Onsager's bound for 32 ions in an anisotropic harmonic trap

32 classical point ions move in three dimensions, each of charge q = 1. A pair at distance r has the energy qq′/r, and the trap gives each particle (x² + 2y² + 16z²)/2. Enclose the lowest energy E₀.

Bounds are rounded outwards (lower ones down, upper ones up), and the balanced spring constants down. Gaps come from the printed bounds.

Onsager's idea is to smear each charge over a ball of radius a. By Newton's theorem that can only lower the repulsions, and it adds the self-energy 3q²/(5a). The result is a charged fluid, whose energy is convex in its density, so it can't lie below the fluid's equilibrium.

The fluid. A uniform ellipsoid with charge Q = 32 cancels the trap if its semi-axes have the product 3Q/19 = 96/19 and its depolarizing factors are 1/19, 2/19 and 16/19. The semi-axes X, Y, Z = 4.54198, 2.80636, 0.3964 balance spring constants of 0.99999, 1.99998, 15.99981, just below the true ones, which keeps the bound valid. Its energy is 0.9Q² R_F(X², Y², Z²) = 921.6 × 0.405154 ≈ 373.390, with Carlson's elliptic integral.

Smearing also raises a particle's trap energy by (19/10)qa². The two costs are least at a³ = (3/19)q, when the ball has the fluid's density, and then total 0.9q²/a. So a = 0.5405, and with the unrounded a each particle costs 1.66515. Subtracting 53.285 gives E₀ ≥ 320.10.

The best of 300 numerical descents gives 320.10 ≤ E₀ ≤ 323.23. Smearing adds 1.870 to each of its second moments Σqx², which the table compares with the fluid's.
axis | fluid's edge | farthest particle | fluid's moment | crystal's | smeared crystal's
x | 4.54 | 3.51 | 132.0 | 125.8 | 127.7
y | 2.81 | 1.95 | 50.40 | 44.85 | 46.72
z | 0.40 | 0.00 | 1.006 | 0 | 1.870

Overlapping balls account for 0.4% of the gap (uncertified, from unrounded values): 41 pairs within 1.08, the closest at 0.89. The rest is the smeared crystal's energy above the fluid's. Relative to the correlation energy, 50.16, by which the crystal undercuts the 373.390 of the fluid, the gap is 6.2%. Other shapes, each at its best size, do no better:
smearing | lower bound | gap
hollow spheres | 317.44 | 12%
Gaussian clouds | 318.29 | 9.8%

By the virial theorem the trap holds a third of E₀, so in any ground state its energy is between 106.70 and 107.75.